A four-state model of the N4–C5 π bond order in 1,2,4-oxadiazole, bounded by hand

1,2,4-Oxadiazole, C₂H₂N₂O, is the planar ring O–N–CH–N–CH, numbered 1 to 5 in that order. The ring atoms lie on a circle in the yz plane, with z pointing from its centre to O1 and numbers increasing from +z towards +y, and outside bonds are radial. It has O1–N2 = 1.37, N2–C3 = 1.31, C3–N4 = 1.37, N4–C5 = 1.29, C5–O1 = 1.34 and C–H = 1.09 Å. Take the Coulomb Hamiltonian Ĥ of 6 π electrons (30 more are frozen) in 5 orbitals: π₁² π₂² π₃² of Hartree–Fock (RHF) in cc-pVDZ, and the 2 virtual π combinations closest to the STO-3G space. A is the N4–C5 π bond order, ½(u†v + v†u) summed over spin, for their atomic p_x orbitals u and v. Atomic orbitals are the valence STO-3G functions, projected on the active orbitals and Löwdin-orthogonalized.

Keep only the RHF determinant Φ and the normalized parts π₃² → π₄² of ĤΦ, π₂ → π₄ of AΦ and π₂ π₃ → π₄ π₅ of ĤΦ. In that order, rounding defines a finite model. With rows separated by semicolons, the energy above Φ's, in 0.01 Eh, is
H = [0, 9, 0, 10; 9, 66, −3, −9; 0, −3, 45, 6; 10, −9, 6, 89],
and A = 0.8029 + 0.01B, with
B = [0, 0, 23, 0; 0, −67, 0, 0; 23, 0, −23, −8; 0, 0, −8, −69].
Enclose ⟨B⟩ in the lowest eigenvector ψ of H, whose eigenvalue is E₀. Bounds are rounded outwards.

The bounds on s² and 2sΔ, and the second proof's energy U, are rounded up before they are used. Widths and the percentage come from the printed numbers.

Without its first row and column, H has Gershgorin discs that start at 66 − 3 − 9 = 54, 45 − 3 − 6 = 36 and 89 − 9 − 6 = 74. By interlacing, its second eigenvalue is at least β = 36. The discs of B give −77 ≤ B ≤ 23. A trial vector with mean energy U and variance σ² is within an angle of ψ whose sine s obeys s² ≤ σ²/(σ² + (β − U)²). If B has mean b and variance Δ² in it, splitting ψ along and across it gives b − 2sΔ − s²(b + 77) ≤ ⟨B⟩ ≤ b + 2sΔ + s²(23 − b).

Φ itself has U = b = 0, σ² = 9² + 10² = 181 and Δ² = 23² = 529. So s² ≤ 181/(181 + 36²) ≈ 0.123, 2sΔ ≤ 16.2, and ⟨B⟩ lies in [−26, 20].

First-order perturbation theory gives (1, −9/66, 0/45, −10/89), and 20 times that rounds to v = (20, −3, 0, −2). Then v·v = 413, Hv = (−47, 0, −3, 49) and Bv = (0, 201, 476, 138), so U = −1038/413 ≈ −2.51332, σ² = 4619/413 − U² ≈ 4.8673, b = −879/413 ≈ −2.128 and Δ² = 286021/413 − b² ≈ 688.0. So s² ≤ 4.8673/(4.8673 + 38.513²) ≈ 0.00328, 2sΔ ≤ 3.01, and ⟨B⟩ lies in [−5.4, 1.0].

Correcting each entry but the first by its residual over H_ii − U gives (20, −3 + 7.5/68.5, 3/47.5, −2 − 44/91.5), and 5 times that rounds to v = (100, −14, 0, −12). Then v·v = 10340, Hv = (−246, 84, −30, 58) and Bv = (0, 938, 2396, 828), so U = −26472/10340 ≈ −2.560155, σ² = 71836/10340 − U² ≈ 0.39300, b = −23068/10340 ≈ −2.231 and Δ² = 7306244/10340 − b² ≈ 701.6. So s² ≤ 0.39300/(0.39300 + 38.56²) ≈ 0.000265, 2sΔ ≤ 0.863, and ⟨B⟩ lies in [−3.2, −1.3].

A second proof needs no gap. If H + λB − L is positive, its mean in ψ gives λ⟨B⟩ ≥ L − E₀ ≥ L − U, with U = −2.5601 from the last v. Each L is just under the lowest eigenvalue of H + λB, found numerically, at the best of 12 round λ of each sign. For λ = 0.02 and L = −2.6147 that matrix is [2.6147, 9, 0.46, 10; 9, 67.2747, −3, −9; 0.46, −3, 47.1547, 5.84; 10, −9, 5.84, 90.2347]. Eliminating from the last row up, exactly but shown rounded, leaves [1.50648, 9.9974, −0.1872; 9.9974, 66.37704, −2.41752; −0.1872, −2.41752, 46.77673], then [1.50573, 9.98772; 9.98772, 66.2521], and finally 1.50573 − 9.98772²/66.2521 ≈ 5×10⁻⁵. All pivots are positive, so ⟨B⟩ ≥ (−2.6147 + 2.5601)/0.02 = −2.73.

For λ = −0.02 and L = −2.5293 that matrix is [2.5293, 9, −0.46, 10; 9, 69.8693, −3, −9; −0.46, −3, 47.9893, 6.16; 10, −9, 6.16, 92.9093]. Eliminating from the last row up, exactly but shown rounded, leaves [1.45298, 9.96869, −1.12301; 9.96869, 68.99748, −2.40329; −1.12301, −2.40329, 47.58088], then [1.42648, 9.91196; 9.91196, 68.87609], and finally 1.42648 − 9.91196²/68.87609 ≈ 4×10⁻⁵. All pivots are positive, so ⟨B⟩ ≤ (−2.5293 + 2.5601)/(−0.02) = −1.54.

The second proof's interval is 1.6 times narrower than the first proof's best. Together they put ⟨B⟩ in [−2.73, −1.54], and this model's ⟨A⟩ in [0.7756, 0.7875]. Diagonalization (uncertified) gives E₀ = −2.5665, a second eigenvalue of 44.0 against β = 36, and ⟨B⟩ = −2.132, of whose size the width is 56%. With all ¹A′ states of these orbitals, ⟨A⟩ would be 0.771; the bounds cover neither the truncation nor the rounding.